Ising model on the tetragonal lattice of chains, with J₁, J₂, J₃′ and Y

The infinite tetragonal lattice of chains consists of the integer points (x, y, z), with metric R² = 3x² + 3y² + z². Each site has a spin σ = ±1, and H = Σ J σᵢσⱼ + Σ Y σᵢσⱼσₖσₗ, counting each pair once, with couplings labelled by symmetry class. Y acts on every image of the 4-site cluster (0,0,−1), (0,0,0), (1,0,0), (0,0,1) (4 per site).

class | R² | example | pairs per site
1 | 1 | (0,0,0) to (0,0,1) | 1
2 | 3 | (0,0,0) to (1,0,0) | 2
3′ | 4 | (0,0,0) to (0,0,2), Δz = ±2 | 1

Bound the ground-state energy per site, E₀, for (J₁, J₂, J₃′, Y) = (4, −1, 1, 1), (3, −1, −1, 1), (3, 1, 1, −1) and (−3, 1, −1, −1).

With spatial averages C = ⟨σᵢσⱼ⟩ and U = ⟨σᵢσⱼσₖσₗ⟩, the energy per site is E = J₁C₁ + 2J₂C₂ + J₃′C₃′ + 4YU. An inequality that holds in every state of a small cluster can be averaged over all the cluster's symmetry images. That makes it a linear constraint on these moments in any configuration, periodic or not. Below, a, b, c, … are the values on a cluster's sites, in order, and brackets give the classes of their pairs. Each step adds a constraint that the last optimum violates, and minimizes E again. The steps were picked from a wider search, with the final certificate known.

For (4, −1, 1, 1), E = 4C₁ − 2C₂ + C₃′ + 4U. Term by term, E ≥ −11 at the moments (C₁, C₂, C₃′, U) = (−1, 1, −1, −1).
On the straight row a (0,0,0), b (0,0,1), c (0,0,2) [ab, bc in class 1; ac in 3′], ⟨(a+b+c)²⟩ = 3 + 4C₁ + 2C₃′ ≥ 1, as the sum is odd, so L₁ = 1 + 2C₁ + C₃′ ≥ 0. It was −2 at the last optimum; now linear programming gives E ≥ −9 at (−1, 1, 1, −1).
On the 4-site cluster a (0,0,−1), b (0,0,0), c (1,0,0), d (0,0,1), add these lines, whose means follow the arrows:
  −bc → −C₂
  −ad → −C₃′
  abcd → U
Over 2⁴ states the least sum is −1, so L₂ = 1 − C₂ − C₃′ + U ≥ 0. It was −2; now E ≥ −7 at (0, 1, −1, −1).
The certificate is E + 7 = 2L₁ + L₂ + (1 − C₂) + 3(1 + U), in which no term is negative. From above, a search of periodic cells suggests σ = −1 only where z ≡ 0, 1 mod 4 (4-site cell). Per cell 2 of 4, 0 of 8 and 4 of 4 pairs are antiparallel, which matches the optimum, so E₀ = −7.
Relative to the ordering energy (a uniformly random configuration’s energy minus this one’s), 7, the gap went 57%, 29%, 0, and dropping one constraint reopens it to 57% (L₁) or 29% (L₂). For general couplings the multipliers are J₁/2 on L₁, (J₁ − 2J₃′)/2 on L₂, (2J₃′ − J₁ − 4J₂)/2 on (1 − C₂) and (2J₃′ + 8Y − J₁)/2 on (1 + U). Varying Y alone, the proof holds for Y ≥ 1/4. Below 1/4 the structure is beaten by σ = −1 only where z ≡ 0 mod 2 (2-site cell), with moments (−1, 1, 1, 1).

For (3, −1, −1, 1), E = 3C₁ − 2C₂ − C₃′ + 4U. With L₁ and L₂, E ≥ −6 at (−1, −1, 1, −1).
The certificate is E + 6 = L₁ + 2L₂ + (1 + C₁) + 2(1 + U). Take σ = −1 only where x + y + z ≡ 0 mod 2 (2-site cell). Per cell 2 of 2, 4 of 4 and 0 of 2 pairs are antiparallel, which matches the optimum, so E₀ = −6.
Relative to the ordering energy, 6, dropping one constraint reopens the gap to 33% (L₁) or 67% (L₂). As C₃′ = 1 + L₁ − 2(1 + C₁), and C₃′ ≤ 1 always, any configuration within ε of E₀ has 1 − 2ε ≤ C₃′ ≤ 1.

For (3, 1, 1, −1), E = 3C₁ + 2C₂ + C₃′ − 4U. With L₁ and L₂, E ≥ −8 at (−1, −1, 1, 1).
On the sites of L₂, add:
  bc → C₂
  −ad → −C₃′
  −abcd → −U
Over 2⁴ states the least sum is −1, so L₃ = 1 + C₂ − C₃′ − U ≥ 0. It was −2; now E ≥ −7 at (0, −1, −1, 1).
The certificate is E + 7 = (3/2)L₁ + (1/2)L₃ + (3/2)(1 + C₂) + (7/2)(1 − U). Take σ = −1 only where 2x + 2y + z ≡ 0, 1 mod 4 (4-site cell). Per cell 2 of 4, 8 of 8 and 4 of 4 pairs are antiparallel, which matches the optimum, so E₀ = −7.
Relative to the ordering energy, 7, the gap went 14%, 0, and dropping one constraint reopens it to 43% (L₁) or 14% (L₃). The simpler choice of σ = −1 only where z ≡ 0 mod 2 (2-site cell) has moments (−1, 1, 1, 1), so the certificate's nonzero term is 1 + C₂ = 2, and it lies (3/2)·2 = 3 above the lower bound.

For (−3, 1, −1, −1), E = −3C₁ + 2C₂ − C₃′ − 4U. With L₁ to L₃, E ≥ −8 at (1, −1, −1, 1).
On the sites of L₁, (a−b+c)² ≥ 1 gives L₄ = 1 − 2C₁ + C₃′ ≥ 0. It was −2; now E ≥ −6 at (1, 1, 1, 1).
The certificate is E + 6 = 2L₃ + L₄ + (1 − C₁) + 2(1 − U). Take σ = +1 everywhere. Per cell 0 of 1, 0 of 2 and 0 of 1 pairs are antiparallel, which matches the optimum, so E₀ = −6.
Relative to the ordering energy, 6, the gap went 33%, 0, and dropping one constraint reopens it to 67% (L₃) or 33% (L₄). For general couplings the multipliers are 2J₂ on L₃, 2J₂ + J₃′ on L₄, −J₁ − 4J₂ − 2J₃′ on (1 − C₁) and −2J₂ − 4Y on (1 − U). Varying Y alone, the proof holds for Y ≤ −1/2. Above −1/2 the structure is beaten by σ = −1 only where x + y ≡ 0 mod 2 (2-site cell), with moments (1, −1, 1, −1).

The searches whose results were kept took 0.7 s.